Stability against breakup of K⁺ μ⁺ K⁻ μ⁻

Four point charges move in continuous three-dimensional space, with H = Σ pᵢ²/2mᵢ + Σᵢ<ⱼ qᵢqⱼ/rᵢⱼ and ħ = 1. Particles 1 to 4 are K⁺, K⁻, μ⁺, μ⁻, with charges +1, −1, +1, −1 and masses 4.672, 4.672, 1, 1 in muon masses, so that energies are in muonic hartree. Only Coulomb forces act, and nothing decays. E is the bottom of the spectrum, at zero total momentum. Labels such as 12 name groups of particles. Is there a bound state, and by how much?

All bounds are rounded outwards (lower ones down, upper ones up). Percentages come from the printed numbers and, except the first trial function's, are rounded down.

By the HVZ theorem the continuum starts at the lowest breakup into two fragments. A trial energy proves binding only against lower bounds on those. A fragment with no attraction counts as 0, and a pair with attraction −g/r and ν = 1/mᵢ + 1/mⱼ has −g²/(2ν). Triples are bounded below by a verified local energy (Barta) or by their pairs. Upper bounds come from Gaussians or from their own breakups. Rounded outwards:
12 (K⁺ K⁻): g = 1, ν = 1/4.672 + 1/4.672, energy −1.168
14 (K⁺ μ⁻), 23: g = 1, ν = 1/4.672 + 1, energy [−0.411848, −0.411847]
34 (μ⁺ μ⁻): g = 1, ν = 2, energy −0.25
123 (K⁺ K⁻ μ⁺), 124: [−1.169590, −1.168000], not shown to be below its pair 12
134 (K⁺ μ⁺ μ⁻), 234: [−0.412580, −0.411847], not shown to be below its pair 14

The breakups, up to symmetry, are:
fragments | their charges | energy
12 + 34 | 0, 0 | −1.418
123 + 4 | +1, −1 | [−1.169590, −1.168000]
14 + 23 | 0, 0 | [−0.823696, −0.823694]
134 + 2 | +1, −1 | [−0.412580, −0.411847]
13 + 24 | +2, −2 | 0
The lowest is 12 + 34.

A first trial function is exp(−Σ aᵢⱼrᵢⱼ²), with a₁₂ = 1.5, a₁₄ = a₂₃ = 0.0013, a₃₄ = 0.070 and the rest zero. Its kinetic energy is (3/2)Σaν ≈ (3/2)(1.5 × 0.4281 + 2 × 0.0013 × 1.214 + 0.070 × 2) ≈ 1.178. Each ⟨1/r⟩ is √(8/(πΩ)), where Ω is the pair's resistance in a network of conductances aᵢⱼ: Ω₁₂ = 0.6664, Ω₁₃ = Ω₂₄ = 388.3, Ω₁₄ = Ω₂₃ = 388.3, Ω₃₄ = 14.15. The potential energy is −1.955 + 2 × 0.08098 − 2 × 0.08098 − 0.4242 ≈ −2.379. The total, about −1.201, is 15% short of −1.418000.

Sums of such Gaussians, symmetrized and with every aᵢⱼ locally optimized as a random search adds terms, under a growing cap on their widths, give in ball arithmetic the upper bounds U. Margins are relative, and rounded down.
Gaussians | U | margin below −1.418000 | seconds
1 | −1.2008 | −15.4% | 0.08
3 | −1.3721 | −3.24% | 0.3
8 | −1.4131 | −0.346% | 0.9
20 | −1.417375 | −0.0441% | 1.9
60 | −1.417876 | −0.00875% | 3.7
200 | −1.417928 | −0.00508% | 14
With one Gaussian, this search didn't improve on the function above.

The best U stays 7.2×10⁻⁵ above the fragments' upper bound, with ⟨r₁₃⟩ = 110 in the last trial state. So no binding is found, though these bounds don't exclude it. A separate splitting of H into triples gives E ≥ −1.4432, so the binding energy is at most 0.0252.